Lower bounds from spin-reflection positivity for an acyclic C₁₂H₁₄ non-Kekulé diradical in the Pariser–Parr–Pople model

The molecule is C₁₂H₁₄, with the SMILES [CH2]C(=C)C(C=C)=C([CH2])C=CC=C. Its 12 carbons, numbered in that order, have one π orbital each, and the 11 bonds are 1–2–3, 4–5–6, 7–8, 9–10–11–12, 2–4, 4–7 and 7–9. The Hamiltonian is H = −t Σ hᵢⱼ + U Σ nᵢ↑nᵢ↓ + Σ Vᵢⱼ(nᵢ − 1)(nⱼ − 1), where hᵢⱼ = Σσ (c†ᵢσ cⱼσ + h.c.) hops along a bond. Here t = 2.4 eV and U = 11.13 eV. The geometry is idealized as flat, with bonds of 1.4 Å and 120° angles; 1–2–4–5, 7–4–5–6, 2–4–7–9, 4–7–9–10, 7–9–10–11 and 9–10–11–12 are trans. The last sum has each pair of atoms once. At r Å apart, Vᵢⱼ is the Mataga–Nishimoto form U/(1 + Ur/14.4) rounded to 0.01 eV, which at the shortest distances gives 5.35 eV at 1.40 Å, 3.87 eV at 2.425 Å and 3.52 eV at 2.80 Å.

E(M) is the lowest energy of this finite lattice model with 12 π electrons and Sᶻ = M, that is, with total spin at least M. We certify these energies and the spin gap.

Bounds are rounded outwards (lower ones down, upper ones up), unless marked ≈. Differences and percentages come from the printed numbers, and errors marked < are rounded up.

Atoms 1, 3, 4, 6, 8, 9 and 11 form one sublattice, against five in the other, and we start from half the difference, M = 1. Exchange particles and holes for the down spins, with a sign on one sublattice. A state becomes a 792×792 matrix W, indexed by the occupations a of seven up electrons and b of seven down holes. H acts as L(W) = TW + WT + D∘W, where T is the spinless hopping, ∘ multiplies entries, and D(a, b) = ½Σᵢⱼ Vᵢⱼ(aᵢ − bᵢ)(aⱼ − bⱼ) with Vᵢᵢ = 11.13 eV. Moving one electron from atom 1 to 2 costs D = 11.13 − 5.35 = 5.78 eV. The matrix V has no eigenvalue below 4.53 eV, so the cross term −a·Vb is minus a Gram matrix.

Replacing a Hermitian W by |W| can't raise that term and changes no other, so some lowest state has W₀ ⪰ 0 (Lieb). If W ≻ 0 and L(W) ⪰ eW, then E(1) tr(W₀W) = tr(W₀L(W)) ≥ e tr(W₀W). This matrix form of Barta's bound needs only 792×792 factorizations for 627,264 amplitudes. The Hückel levels are ±5.309, ±4.098, ±3.146, ±2.675, ±1.151 and 0 (twice) eV. W = 1 has L(W) = 2T, so the lowest seven give e ≈ 2×(−16.379) = −32.758 eV. The best determinant found gives −17.57858 eV and a converged Lanczos vector −19.67599 eV. Errors below are measured from the latter, as shares of the correlation energy between the two, 2.09741 eV.

The matrix exp(−βT) is a projected spin-density-wave state, and multiplying its entries by exp(−gD), a Jastrow factor, keeps it positive (β and g are in 1/eV). With tr W² = 1 and δ = 10⁻⁷ added to the diagonal, the largest e and the Rayleigh quotient bracket E(1) (a dash is below −100):

β | g = 0 | g = 0.02 | g = 0.05 | g = 0.07 | g = 0.1
0.15 | [−23.7, −13.9] | [−24.3, −13.1] | [−25.2, −11.7] | [−25.8, −10.8] | [−26.7, −9.5]
0.3 | [−68, −17.5] | [−27.5, −17.4] | [−21.8, −16.9] | [−22.4, −16.2] | [−23.5, −15.0]
0.4 | [–, −17.7] | [−59, −18.1] | [−21.5, −18.1] | [−21.3, −17.8] | [−22.3, −16.9]
0.7 | [–, −16.8] | [–, −17.8] | [−41, −18.84] | [−25.7, −19.07] | [−22.0, −18.83]
1.5 | [–, −15.8] | [–, −17.1] | [−69, −18.5] | [−50, −19.05] | [−39, −19.21]
3 | [–, −15.6] | [–, −16.9] | [−99, −18.4] | [−88, −18.96] | [−77, −19.18]

The best lower bound here, at β = 0.4 and g = 0.07, errs by 77%, and the best upper bound, at β = 1.5 and g = 0.1, by 22%. The latter state's own lower bound is worse than that of W = 1. Lanczos vectors grown from W = 1 needn't be positive, so δ is tuned for their lower bounds.

steps | least eigenvalue of W | δ | E(1) ≥ | error | E(1) ≤ | error
4 | −0.03 | 0.1 | −25.50 | 278% | −15.914 | 179%
8 | −0.01 | 0.1 | −22.40 | 130% | −18.923 | 36%
12 | −0.02 | 0.3 | −26.87 | 343% | −19.476 | 9.5%
16 | −0.01 | 0.1 | −28.06 | 400% | −19.646 | 1.4%
24 | −7×10⁻⁴ | 0.01 | −24.88 | 248% | −19.67557 | 0.020%
32 | −2×10⁻⁵ | 10⁻⁴ | −21.22 | 74% | −19.67599 | <0.0005%

After 111 Lanczos steps, W's eigenvalues begin 0.836, 0.285, 0.213, 0.192 and 0.169, and 14 of the 792 are below 10⁻⁷. With δ = 10⁻¹⁰ it proves −19.67601 ≤ E(1) ≤ −19.67599 eV, in 12 s. Other sectors go the same way.

M | size of W | free electrons | E(M) ≥ | E(M) ≤ | E(M) − E(M − 1)
0 | 924 | −32.758 | −19.6760 | −19.6759 | –
1 | 792 | −32.758 | −19.6761 | −19.6759 | [−0.0002, 0.0001]
2 | 495 | −30.456 | −18.3439 | −18.3437 | [1.3320, 1.3324]
3 | 220 | −25.106 | −15.0324 | −15.0323 | [3.3113, 3.3116]
4 | 66 | −18.814 | −11.0946 | −11.0945 | [3.9377, 3.9379]
5 | 12 | −10.618 | −6.3235 | −6.3234 | [4.7710, 4.7712]
6 | 1 | 0.000 | 0.0000 | 0.0000 | [6.3234, 6.3235]

So E(1) belongs to a triplet, no state lies more than 0.0001 eV below it, and the lowest state of higher spin is 1.3320 to 1.3324 eV above it, against 2.302 eV for free electrons.